A bulk donor with Weyl spin–orbit coupling

In effective atomic units, H = ½p² + 0.4σ·p − 1/r, with Pauli matrices σ. Enclose E, the second level with total angular momentum J = 1/2, in the 3D continuum.

Bounds are rounded outwards (lower ones down, upper ones up), and each ε up to which W ≥ 0 is proved is rounded down. Gaps and percentages come from the printed numbers.

Without the attraction, H₀ has the lowest band ½p² − √((0.4p_x)² + (0.4p_y)² + (0.4p_z)²). Its minimum is at |p| = 0.4, where the energy is E₀ = −0.4²/2 = −0.08.

Giving 0.275p² to the attraction puts its second level in this sector, n = 2, at −0.125/0.55. Then the band of H₀ − 0.275p² starts at −0.4²/0.9 = −8/45. Together, E ≥ −0.4051.

To prove E ≥ ε, show that H − ε has at most one negative eigenvalue. For a share t of the kinetic energy, write H − ε = [t(p² + λ²)/2 − 1/r] + W. The bracket is diagonal in the Sturmians, which are Coulomb functions with the common exponent λ and ⟨1/r⟩ = 1, here times i^ℓ. Its entries are tλn − 1, with n = radial nodes + ℓ + 1, so only the first few are negative. If W ≥ 0, then W ≥ WP(PWP)⁻¹PW for any projector P (Aronszajn), and with P on a few Sturmians that leaves a finite matrix.

Now P takes all Sturmians with n ≤ N. The upper bound is Rayleigh–Ritz's in the same shells, with its own λ, and both are checked in interval arithmetic.
N | functions | λ | t | lower | upper | gap/binding | seconds, given λ
2 | 3 | 0.7 | 0.56 | −0.321 | −0.12 | 1.1 | 0.008
3 | 5 | 0.75 | 0.47 | −0.284 | −0.253 | 0.16 | 0.008
5 | 9 | 0.75 | 0.44 | −0.26901 | −0.26799 | 0.0054 | 0.008
7 | 13 | 0.75 | 0.44 | −0.2685759 | −0.268554 | 1.2e-4 | 0.007
10 | 19 | 0.75 | 0.44 | −0.268567876 | −0.268567826 | 2.7e-7 | 0.008
The binding energy obeys 0.188567826 ≤ E₀ − E ≤ 0.188567876, and relative gaps use its lower end. The earlier lower bound falls short of the best upper one by 72% (shared kinetic energy).

At N = 7 and λ = 0.75, a small t leaves more Sturmians with tλn < 1, and a large t makes W ≥ 0 fail sooner:
t | 1/(tλ) | W ≥ 0 is proved up to ε = | lower
0.04 | 33.3 | −0.0946 | none found
0.1 | 13.3 | −0.1171 | none found
0.2 | 6.67 | −0.1563 | −0.26881
0.44 | 3.03 | −0.2667 | −0.2685759
0.71 | 1.88 | −0.4756 | −0.476

The best Ritz function's moments (uncertified) are ⟨1/r⟩ ≈ 0.306, ⟨r⟩ ≈ 4.44 and ⟨σ·p⟩ ≈ −0.578. The weights of ℓ = 0 and 1 are 0.6109 and 0.3891.

Other levels, bounded the same way:
sector | level | lower | upper | level − E ≥ | ≤
J = 3/2 | 1 | −0.31823 | −0.31820 | −0.04967 | −0.04963
J = 5/2 | 1 | −0.22762 | −0.22761 | 0.04094 | 0.04096
J = 1/2 | 1 | −0.69719 | −0.69718 | −0.42863 | −0.42861

Varying a factor on the coupling:
factor | E₀ | binding at least | at most
0.3 | −0.0072 | 0.13677 | 0.13678
0.7 | −0.0392 | 0.16645 | 0.16646
1 | −0.08 | 0.18856 | 0.18857
1.4 | −0.1568 | 0.21531 | 0.21532